Six particles with softened gravity: the lowest level of each permutation symmetry

Six particles of equal mass move in the three-dimensional continuum at zero total momentum, with H = Σpᵢ²/2m + Σv(rᵢⱼ) over 15 pairs and v(r) = −erf(0.25r)/r. Units are ħ = m = 1. Functions of their positions are sorted by Young diagrams, from the symmetric [6] to the antisymmetric [1,1,1,1,1,1]. Bound the bottom E of the spectrum for each diagram. Which orderings follow?

Bounds and ranges are rounded outwards (lower ends down, upper ends up). Gaps come from the printed numbers.

Pairs. At zero total momentum H is the sum over pairs of ap² + v with a = 2/6 (Hall–Post), so an even pair is above that operator's lowest even level, and an odd pair above its lowest odd one (0 if there is none). These are at least −0.1724 and −0.1158. On average, even pairs outnumber odd ones by the diagram's content, Σ(column − row).
Stars. H is also half the sum, over each choice of a central particle, of the others moving independently around it in ap² + v with a = 1/5 (Lévy-Leblond). They must fill its levels as if each column of the diagram were one kind of fermion. Let Fₙ be the sum of the lowest n states; labels such as 1p count the levels within a partial wave. A column of length n then contributes [(6 − n)Fₙ + nFₙ₋₁]/2. The lowest states are at or above −0.1932 (1s), −0.1438 (1p ×3) and −0.1122 (2s).
diagram | content | even, odd pairs | pairs: E ≥
[6] | 15 | 15, 0 | −2.586
[5,1] | 9 | 12, 3 | −2.417
[4,2] | 5 | 10, 5 | −2.303
[4,1,1] | 3 | 9, 6 | −2.247
[3,3] | 3 | 9, 6 | −2.247
[3,2,1] | 0 | 7.5, 7.5 | −2.162
[3,1,1,1] | −3 | 6, 9 | −2.077
[2,2,2] | −3 | 6, 9 | −2.077
[2,2,1,1] | −5 | 5, 10 | −2.020
[2,1,1,1,1] | −9 | 3, 12 | −1.907
[1,1,1,1,1,1] | −15 | 0, 15 | −1.737
Stars beat pairs for none of these; for [1,1,1,1,1,1] they give 3 F₅ ≥ −2.211.

Upper bounds come from one determinant for each column, a product that has exactly that symmetry because the columns fill nested sets of oscillator orbitals, the lowest being exp(−r²/2s), filled in the order x, y, z, xx, xy, xz, yy, …. With Q quanta, their internal kinetic energy is (Q + 7.5)/2s, and their potential energy is a sum of Talmi integrals Iₖ, the means of v in the densities r²ᵏ exp(−r²/2s). As v is concave in r², any tangent α + λr² lies above it, and that solvable problem bounds E from the same side (envelope theory). The gap to the best lower bound is relative to the size of the lower bound.
diagram | Q | ⟨V⟩ | s | E ≤ | envelope: E ≤ | gap
[6] | 0 | 15I₀ | 5.61 | −2.575 | −2.461 | 0.43%
[5,1] | 1 | 12I₀ + 3I₁ | 5.94 | −2.398 | −2.261 | 0.79%
[4,2] | 2 | (39/4)I₀ + (9/2)I₁ + (3/4)I₂ | 6.3 | −2.231 | −2.069 | 3.1%
[4,1,1] | 2 | 9I₀ + 6I₁ | 6.26 | −2.225 | −2.069 | 0.98%
[3,3] | 3 | (33/4)I₀ + (9/2)I₁ + (9/4)I₂ | 6.69 | −2.072 | −1.888 | 7.8%
[3,2,1] | 3 | 7I₀ + 7I₁ + I₂ | 6.63 | −2.062 | −1.888 | 4.6%
[3,1,1,1] | 3 | 6I₀ + 9I₁ | 6.57 | −2.053 | −1.888 | 1.2%
[2,2,2] | 4 | 5I₀ + 8I₁ + 2I₂ | 7 | −1.902 | −1.716 | 8.4%
[2,2,1,1] | 4 | (17/4)I₀ + (19/2)I₁ + (5/4)I₂ | 6.96 | −1.895 | −1.716 | 6.2%
[2,1,1,1,1] | 5 | (23/8)I₀ + (95/8)I₁ − (19/8)I₂ + (21/8)I₃ | 7.45 | −1.759 | −1.554 | 7.8%
[1,1,1,1,1,1] | 7 | (29/2)I₁ − 5I₂ + (11/2)I₃ | 8.43 | −1.483 | −1.262 | 15%

What follows. The bounds order 43 of the 55 pairs of diagrams, through chains of these steps: [6] is below [5,1]; [5,1] is below [4,2], [4,1,1] and [3,3]; [4,2] and [4,1,1] are below [3,2,1], [3,1,1,1] and [2,2,2]; [3,3], [3,2,1] and [3,1,1,1] are below [2,2,1,1] and [2,1,1,1,1]; [2,2,2], [2,2,1,1] and [2,1,1,1,1] are below [1,1,1,1,1,1]. The step from [6] to [5,1] costs between 0.158 and 0.188.